A one-dimensional cluster A₂BC with contact forces

The real line holds two bosons A of mass 1, one particle B of mass 1 and one particle C of mass 2. H = Σpᵢ²/2mᵢ + Σgᵢⱼδ(xᵢ − xⱼ) over six pairs (ħ = 1), where g(AA) = 2, g(AB) = −1, g(AC) = −2 and g(BC) = 1. Is A₂BC stable, and where is the bottom E of its spectrum?

Decimal bounds are rounded outwards (lower ones down, upper ones up). Percentages come from the printed bounds.

A pair of reduced mass μ has the cusp exp(−κ|x|), with κ = −μg: κ(AA) = −2 × 1/2 = −1, κ(AB) = 1 × 1/2 = 1/2, κ(AC) = 2 × 2/3 = 4/3 and κ(BC) = −1 × 2/3 = −2/3. So AB is bound at −½ × 1/2 × 1 = −1/4 and AC is bound at −½ × 4/3 × 2 = −4/3.

Hall–Post: the internal kinetic energy is the sum of the pairs' relative ones with weights (mᵢ + mⱼ)/5, and each weight divides that pair's energy. Dropping the AA and BC repulsion leaves E ≥ −2 × (1/4)/(2/5) − 2 × (4/3)/(3/5) = −205/36 ≥ −5.6945.

Barta: E is at least the least Hψ/ψ of any positive ψ. The product ψ of the six cusps cancels every δ, and decays in each gap at the rate a = Σκ of the pairs spanning it. With vᵢ = −∂ᵢ ln ψ/mᵢ, the six orderings up to reflection have
ordering | a | v | Hψ/ψ = −Σ½mv² | probability
AABC | 5/6, 11/3, 2 | −5/6, −17/6, 5/3, 1 | −25/72 − 289/72 − 25/18 − 1 = −27/4 | 5/1344
AACB | 5/6, 11/3, 1/3 | −5/6, −17/6, 5/3, 1/3 | −25/72 − 289/72 − 25/9 − 1/18 = −259/36 | 5/224
ABAC | 5/6, 1/6, 2 | −5/6, 2/3, −11/6, 1 | −25/72 − 2/9 − 121/72 − 1 = −13/4 | 55/672
ABCA | 5/6, 1/6, 5/6 | −5/6, 2/3, −1/3, 5/6 | −25/72 − 2/9 − 1/9 − 25/72 = −37/36 | 11/56
ACAB | 5/6, 1/6, 1/3 | −5/6, 1/3, −1/6, 1/3 | −25/72 − 1/9 − 1/72 − 1/18 = −19/36 | 55/112
BAAC | 1/3, 1/6, 2 | −1/3, 1/6, −11/6, 1 | −1/18 − 1/72 − 121/72 − 1 = −11/4 | 275/1344
The least value, in AACB, proves E ≥ −259/36 ≥ −7.1945. The probabilities go as 1/Πa, and averaging gives E ≤ −661/448 ≤ −1.4754.

The v need not be a gradient. Squaring ∂ᵢ + mᵢvᵢ proves E ≥ −max Σ½mv² whenever the separation speeds of two neighbours, before and after their exchange, add up to at least −2g: −4 for AA, 2 for AB, 4 for AC and −2 for BC. The optimum rounds to this, with v reversed and negated in mirror images.
ordering | v | Σ½mv²
AABC | 0, −1.71, 1.38, 0.17 | 2.44315
AACB | 0, −1.83, 0.87, 0.08 | 2.43455
ABAC | −1.1, −0.01, −1.1, 1.11 | 2.44215
ABCA | −1.45, 0.66, −0.34, 1.45 | 2.4359
ACAB | −1.63, −0.21, 1.09, 0.98 | 2.4468
BAAC | −0.56, 0.35, −1.65, 0.93 | 2.4442
In AACB, for instance, AA has 2 × (−1.83) = −3.66, AC has 2.7 + 1.3 = 4 with ACAB and CB has −0.79 − 1.21 = −2 with AABC. Hence E ≥ −2.4468.

For an upper bound, let the rate in a gap depend freely on the two groups that it separates: a = 1.2 for A–ABC, 0.66 for B–A₂C, 2.1 for C–A₂B, 3.1 for A₂–BC and 0.92 for AB–AC.
ordering | probability, rounded to sum to 1 | v | Σ½mv² | contacts Σga
AABC | 0.0330 | −1.2, −1.9, 1, 1.05 | 4.128 | 2.4 − 3.1 + 2.1 = 1.4
AACB | 0.1050 | −1.2, −1.9, 1.22, 0.66 | 4.231 | 2.4 − 6.2 + 0.66 = −3.14
ABAC | 0.1112 | −1.2, 0.28, −1.18, 1.05 | 2.558 | −1.2 − 0.92 − 4.2 = −6.32
ABCA | 0.1947 | −1.2, 0.28, −0.14, 1.2 | 1.499 | −1.2 + 0.92 − 2.4 = −2.68
ACAB | 0.3539 | −1.2, 0.14, 0.26, 0.66 | 0.9912 | −2.4 − 1.84 − 0.66 = −4.9
BAAC | 0.2022 | −0.66, −0.26, −1.18, 1.05 | 2.050 | −0.66 + 1.84 − 4.2 = −3.02
The unrounded entries give E ≤ −1.9306, and sums of 3, 8 and 24 such functions, with identical particles told apart and then symmetrized, give −1.9663, −2.0370 and −2.0601 (1.2 s).

Against E ≤ −2.0601, relative gaps are 176% for Hall–Post, 249% for Barta and 18% for the unrounded v, whose bound is −2.4408 (10 ms). Dropping the AA repulsion lowers that to −3.203. Dropping the BC repulsion lowers that to −2.790.

The same bound on the fragments gives thresholds of at least −2.1436 for B + A₂C, −19/12 for AB + AC, at least −1.4697 for A + ABC, at least −0.4445 for C + A₂B and 0 for A₂ + BC. The upper bound is not below the value for B + A₂C, so stability is left open.